Where the heavier nuclei go in HeH₄⁵⁺ as a piece of the simple cubic lattice

Sites 1–5 are fixed at (0,0,0), (0,0,1), (0,1,1), (1,0,0) and (1,1,1), in units of 1.4. Arrangement I has He on 1; II has He on 2; III has He on 4. The other sites hold protons. An electron in ℝ³ has H = −½Δ − Σ Zᵢ/rᵢ in atomic units, Zᵢ being the 5 charges and rᵢ its distances to them. How do I, II and III rank by the ground energy E, and by E + U with the nuclear repulsion U?

Bounds are rounded outwards (lower ones down, upper ones up). Differences and the percentage come from the printed bounds.

First, each one's point group, its repulsion, and the upper bound from an atomic orbital exp(−Zᵢrᵢ) on the best site:
I (C₁): U = 6/1.4 + 5/√3.92 + 3/√5.88 is in [8.048274, 8.048275]. Site 1 feels the potential 2/1.4 + 1/1.98 + 1/2.42 ≈ 2.35, and gives E ≤ −4.32.
II (Cs): U = 6/1.4 + 6/√3.92 + 2/√5.88 is in [8.140958, 8.140959]. Site 2 feels the potential 2/1.4 + 2/1.98 ≈ 2.44, and gives E ≤ −4.41.
III (C₁): U = 5/1.4 + 6/√3.92 + 3/√5.88 is in [7.839065, 7.839066]. Site 4 feels the potential 1/1.4 + 2/1.98 + 1/2.42 ≈ 2.14, and gives E ≤ −4.12.

By Lieb's monotonicity theorem, E can't fall if none of the 10 distances shrinks. No matching of equal nuclei does that for any two of I, II and III.

Write E = −k²/2. Relative to −½Δ + k²/2, each k/rᵢ has the eigenvalue 1/n on the nth shell of Sturmians (hydrogen orbitals with exponent k) about its site. Raising these to 1/(N+1) past shell N can only strengthen the attraction, and dropping them only weaken it, so finite matrices enclose E (Birman–Schwinger). The table has these enclosures, and how many of the 3 pairs they order.
N | I | II | III | by E | by E+U | time
2 | [−5.65, −3.14] | [−5.65, −3.19] | [−5.61, −2.98] | 0 | 0 | 50 ms
4 | [−4.65, −4.20] | [−4.71, −4.32] | [−4.49, −4.04] | 0 | 0 | 80 ms
6 | [−4.54, −4.39] | [−4.61, −4.48] | [−4.36, −4.20] | 2 | 0 | 0.3 s
9 | [−4.494, −4.445] | [−4.574, −4.531] | [−4.312, −4.260] | 3 | 0 | 3.6 s

N = 9 leaves open I/II, I/III, II/III in E + U. The ground state is invariant under its point group, and the same shells give a floor ρ under the second invariant level. So an invariant Gaussian trial function with variance σ² has Temple's E ≥ ⟨H⟩ − σ²/(ρ − ⟨H⟩).
I: 565 functions (18 s) give E ≤ ⟨H⟩ ≤ −4.474871 and σ² ≤ 0.000112; with ρ = −3.37, E(I) ≥ −4.474871 − 0.000112/1.104871 ≥ −4.47498.
II: 308 functions (10 s) give E ≤ ⟨H⟩ ≤ −4.5571405 and σ² ≤ 0.000113; with ρ = −3.22, E(II) ≥ −4.5571405 − 0.000113/1.3371405 ≥ −4.557226.
III: 565 functions (15 s) give E ≤ ⟨H⟩ ≤ −4.291039 and σ² ≤ 0.000114; with ρ = −3.43, E(III) ≥ −4.291039 − 0.000114/0.861039 ≥ −4.29118.

With the best bounds above, the differences in E are I − II in [0.08216, 0.08236] and III − I in [0.18369, 0.18395]. So II < I < III. The widest enclosure is 0.053% of the least difference between II and III, 0.2659605. The differences in E + U are I − III in [0.02526, 0.02552] and II − I in [0.01032, 0.01053]. So III < I < II.